Bounds from concavity in the mass-imbalanced Hubbard model on the ladder with unequal legs at n = 1

Spin-½ electrons move on an infinite one-dimensional lattice with sites A and B in each cell. Each cell's bonds, with the far end's cell offset in brackets, are of three types:
  α (one leg): A–A(1), with t↑ = 1, t↓ = 0.6
  β (the other leg): B–B(1), with t↑ = 0.3, t↓ = 0.18
  γ (rungs): A–B, with t↑ = 0.25, t↓ = 0.15
Each site has three bonds.

  H = Σ_bonds [−t↑ T↑_ij − t↓ T↓_ij] + Σ_sites (U/2) q_i²,

with T↑_ij = c†_i↑ c_j↑ + h.c., T↓_ij = c†_i↓ c_j↓ + h.c. and q_i = n_i − 1. Here U = 2. There is n = 1 electron per site, with any magnetization, and e is the ground-state energy per site. What do energy bounds at other values of U prove about w = ⟨∂H/∂U⟩ per site, in any ground state at U = 2?

Bounds on e and w are rounded outwards (lower ones down, upper ones up), and a tiny safety margin can shift even round values. Gaps come from the printed numbers.

Here w = 0.25⟨q_i² on A⟩ + 0.25⟨q_i² on B⟩, averaged over equivalent terms. The ground state at U = 2 is a trial state at any other U, so e(U) ≤ e(2) + (U − 2)w. A lower bound at a larger U therefore limits w from below, and one at a smaller U from above.

Lower bounds come from Anderson's argument. In a symmetry-averaged state equivalent terms have equal means, so one cell of H − μ Σ q_i has the same mean as any cluster operator h with the same total coefficient for each type of term. That mean is at least the lowest level of h over all particle numbers. The coefficients are optimized on the sites A0 B0 A1 B1, and then on A0 B0 A1 B1 A2 B2 A3, there with T_ij and S_i·S_j allowed on further pairs (T_ij = Σ_σ (c†_iσ c_jσ + h.c.) and S_i the spin at i), in 11 s a point. Sites are named by position, so B1 is site B of cell 1. Upper bounds are from matrix-product states of bond dimension up to 56. The gap between the two is given relative to the energy that the upper bound gains over uncorrelated sites, filled at random so as to minimize just the on-site terms. These have energy 0.

At U = 2, with sites numbered from 1 as listed, the coefficients on four sites, at μ = 0, round to
  h = −0.6 T↓_13 − 0.18 T↓_24 − 0.15(T↓_12 + T↓_34)/2 − T↑_13 − 0.3 T↑_24 − 0.25(T↑_12 + T↑_34)/2 + (q_1² + q_3²)/2 + (q_2² + q_4²)/2.
With 0, 1, 2, … electrons the lowest levels are about 2.00, 0.48, −0.30, −0.99, −1.373, −0.99, −0.30, 0.48, 2.00. The proved minimum gives e ≥ −1.3733/2 ≥ −0.687.

At U = 4, the coefficients on four sites, at μ = 0, round to
  h = −0.6 T↓_13 − 0.18 T↓_24 − 0.15(T↓_12 + T↓_34)/2 − T↑_13 − 0.3 T↑_24 − 0.25(T↑_12 + T↑_34)/2 + 2(q_1² + q_3²)/2 + 2(q_2² + q_4²)/2.
The levels are about 4.00, 1.98, 0.70, −0.22, −1.001, −0.22, 0.70, 1.98, 4.00. The proved minimum gives e ≥ −1.0013/2 ≥ −0.501.

The table's other lower bounds, including all those on 7 sites, come from separate certificates that are not shown. Unless stated otherwise, what follows uses the better lower bound in each row.
U | lower bound, 4 sites | lower bound, 7 sites | upper bound | gap
0 | −1.041 | −0.737 | – | –
0.5 | −0.926 | −0.628 | – | –
1 | −0.832 | −0.541 | −0.469 | 15%
1.5 | −0.753 | −0.470 | – | –
2 | −0.687 | −0.412 | −0.350 | 18%
3 | −0.582 | −0.323 | – | –
4 | −0.501 | −0.259 | −0.220 | 18%
6 | −0.387 | −0.180 | – | –
8 | −0.312 | −0.136 | – | –

The chords from U = 2 are:
  to 0: w ≤ (−0.350 + 0.737)/2 ≤ 0.194
  to 0.5: w ≤ (−0.350 + 0.628)/1.5 ≤ 0.186
  to 1: w ≤ (−0.350 + 0.541) ≤ 0.191
  to 1.5: w ≤ (−0.350 + 0.470)/0.5 ≤ 0.240
  to 3: w ≥ (−0.323 + 0.350) ≥ 0.027
  to 4: w ≥ (−0.259 + 0.350)/2 ≥ 0.045
  to 6: w ≥ (−0.180 + 0.350)/4 ≥ 0.042
  to 8: w ≥ (−0.136 + 0.350)/6 ≥ 0.035
So 0.045 ≤ w ≤ 0.186, from U = 4 and 0.5. The trial state has 0.094 (uncertified). With four sites the range is 0.006 to 0.346. The short chord to 3 is not the best, and over so small a step the gap 0.062 amounts to 0.062 in w.

At U = 1 the best chords go to 3 and 0: w ≥ (−0.323 + 0.469)/2 ≥ 0.073 and w ≤ (−0.469 + 0.737) ≤ 0.268, against 0.150 in the trial state.
At U = 4 the best chords go to 8 and 2: w ≥ (−0.136 + 0.220)/4 ≥ 0.021 and w ≤ (−0.220 + 0.412)/2 ≤ 0.096, against 0.043 in the trial state.
These two ranges overlap, so they do not prove that w changes at all. Concavity also fills in the table: e(2.5) is at least the average of −0.412 and −0.323, so at least −0.368, and at most −0.350 + 0.5 × (0.186) ≤ −0.257.